The equation of state of the attractive Hubbard model on the two-leg ladder with flux π

Spin-½ electrons move on an infinite one-dimensional lattice with sites A and B in each cell. Each cell's bonds, with the far end's cell offset in brackets, are of two types:
  α: A–A(1), with t = 1; B–B(1), with t = −1
  β (rungs): A–B, with t = 0.5
Each site has three bonds.

  H = −Σ_bonds t T_ij + Σ_sites U d_i,

with T_ij = Σ_σ (c†_iσ c_jσ + h.c.), n_i = n_i↑ + n_i↓ and d_i = n_i↑ n_i↓. Here U = −2. Let e(n) be the ground-state energy per site at n electrons per site. What do bounds on it prove about the chemical potential, the charge gap at n = 1 and phase separation?

Bounds are rounded outwards (lower ones down, upper ones up), and the lines' intercepts down; a tiny safety margin can shift even round values. Percentages come from the printed numbers.

Lower bounds come from Anderson's argument. In a symmetry-averaged state equivalent terms have equal means, so one cell of H − μ Σ n_i has the same mean as any cluster operator h with the same total coefficient for each type of term. That mean is at least the lowest level of h over all particle numbers. All sites are equivalent. Symmetries may change signs of c, so within a type a hopping on a bond of opposite t counts with a minus sign. The coefficients are optimized on the sites A0 A1 B1 A2, and then on A0 B0 A1 B1 A2 B2 A3 B3, there with T_ij and S_i·S_j allowed on further pairs (S_i the spin at i), in 6 s a point. Sites are named by position, so B1 is site B of cell 1. Upper bounds are from matrix-product states of bond dimension up to 56. The gap between the two is given relative to the energy that the upper bound gains over uncorrelated sites, filled at random so as to minimize just the on-site terms.

At n = 1, with sites numbered from 1 as listed, the coefficients on four sites, at μ = −1, round to
  h = −2(T_12 + T_24)/2 − 0.5 T_23 − 4 d_2 + 2 n_2.
With 0, 1, 2, … electrons the lowest levels are about 0.00, −0.80, −2.162, −2.162, −2.162, −2.162, −2.162, −0.80, 0.00. The proved minimum gives e ≥ [−2.1623 − 1 × 2]/2 ≥ −2.082.

The table's other lower bounds, including all those on 8 sites, come from separate certificates that are not shown. Unless stated otherwise, what follows uses the better lower bound in each row. Each certificate holds at every density, as a line of slope μ below e(n).
n | lower bound, 4 sites | lower bound, 8 sites | upper bound | uncorrelated sites | gap | the better bound's line
1/6 | −0.470 | −0.402 | −0.381 | −0.167 | 9.8% | −0.001 − 2.406n
1/4 | −0.705 | −0.602 | −0.570 | −0.250 | 10% | −0.001 − 2.406n
1/2 | −1.408 | −1.202 | −1.106 | −0.500 | 16% | −0.036 − 2.332n
3/4 | −1.804 | −1.666 | −1.569 | −0.750 | 12% | −0.341 − 1.767n
1 | −2.082 | −2.060 | −1.958 | −1.000 | 11% | −1.067 − 0.993n
7/6 | −2.237 | −2.143 | −2.037 | −1.167 | 12% | −1.764 − 0.325n
5/4 | −2.304 | −2.166 | −2.069 | −1.250 | 12% | −1.875 − 0.233n
Exactly, e(0) = 0 and e(2) = −2.

Since e is convex, its slopes on either side of n lie between those of any chords to a lower and a higher density. The best chords give:
  n = 1/6: μ ≥ (−0.402 − 0)/(1/6) ≥ −2.42 and μ ≤ (−1.106 + 0.402)/(1/3) ≤ −2.11
  n = 1/4: μ ≥ (−0.602 − 0)/0.25 ≥ −2.41 and μ ≤ (−1.106 + 0.602)/0.25 ≤ −2.01
  n = 1/2: μ ≥ (−1.202 − 0)/0.5 ≥ −2.41 and μ ≤ (−1.958 + 1.202)/0.5 ≤ −1.51
  n = 3/4: μ ≥ (−1.666 + 0.570)/0.5 ≥ −2.20 and μ ≤ (−1.958 + 1.666)/0.25 ≤ −1.16
  n = 1: μ ≥ (−2.060 + 1.106)/0.5 ≥ −1.91 and μ ≤ (−2.069 + 2.060)/0.25 ≤ −0.03
  n = 7/6: μ ≥ (−2.143 + 1.958)/(1/6) ≥ −1.11 and μ ≤ (−2 + 2.143)/(5/6) ≤ 0.18
  n = 5/4: μ ≥ (−2.166 + 1.958)/0.25 ≥ −0.84 and μ ≤ (−2 + 2.166)/0.75 ≤ 0.23
The charge gap at n = 1, the jump of the slope, is at most −0.03 + 1.91 = 1.88. Chords cannot show that it is positive.

If two densities coexist, e is linear between them. That rules out these pairs, and any that enclose them:
  0 and 3/4: mixed with weights 2/3 and 1/3, they have energy at least −0.556, but e(1/4) ≤ −0.570;
  1/4 and 1: mixed with weights 2/3 and 1/3, they have energy at least −1.088, but e(1/2) ≤ −1.106;
  3/4 and 7/6: mixed with weights 2/5 and 3/5, they have energy at least −1.953, but e(1) ≤ −1.958;
  1 and 2: mixed with weights 3/4 and 1/4, they have energy at least −2.045, but e(5/4) ≤ −2.069.

At a given μ the density minimizes e − μn. A line a + sn and a trial value Φ of e − μn then require a + (s − μ)n ≤ Φ.
  At μ = −2 the state with n = 1/2 reaches −0.106, so n ≥ (−0.106 + 0.001)/(−2.406 + 2) ≥ 0.25 and n ≤ (−0.106 + 1.067)/(−0.993 + 2) ≤ 0.96.
  At μ = −1.5 the state with n = 1 reaches −0.458, so n ≥ (−0.458 + 0.036)/(−2.332 + 1.5) ≥ 0.50 and n ≤ (−0.458 + 1.764)/(−0.325 + 1.5) ≤ 1.12.
  At μ = −1.1 the state with n = 1 reaches −0.858, so n ≥ (−0.858 + 0.341)/(−1.767 + 1.1) ≥ 0.77 and n ≤ (−0.858 + 1.764)/(−0.325 + 1.1) ≤ 1.17.
  At μ = −0.7 the state with n = 1 reaches −1.258, so n ≥ (−1.258 + 0.341)/(−1.767 + 0.7) ≥ 0.85 and n ≤ (−1.258 + 1.875)/(−0.233 + 0.7) ≤ 1.33.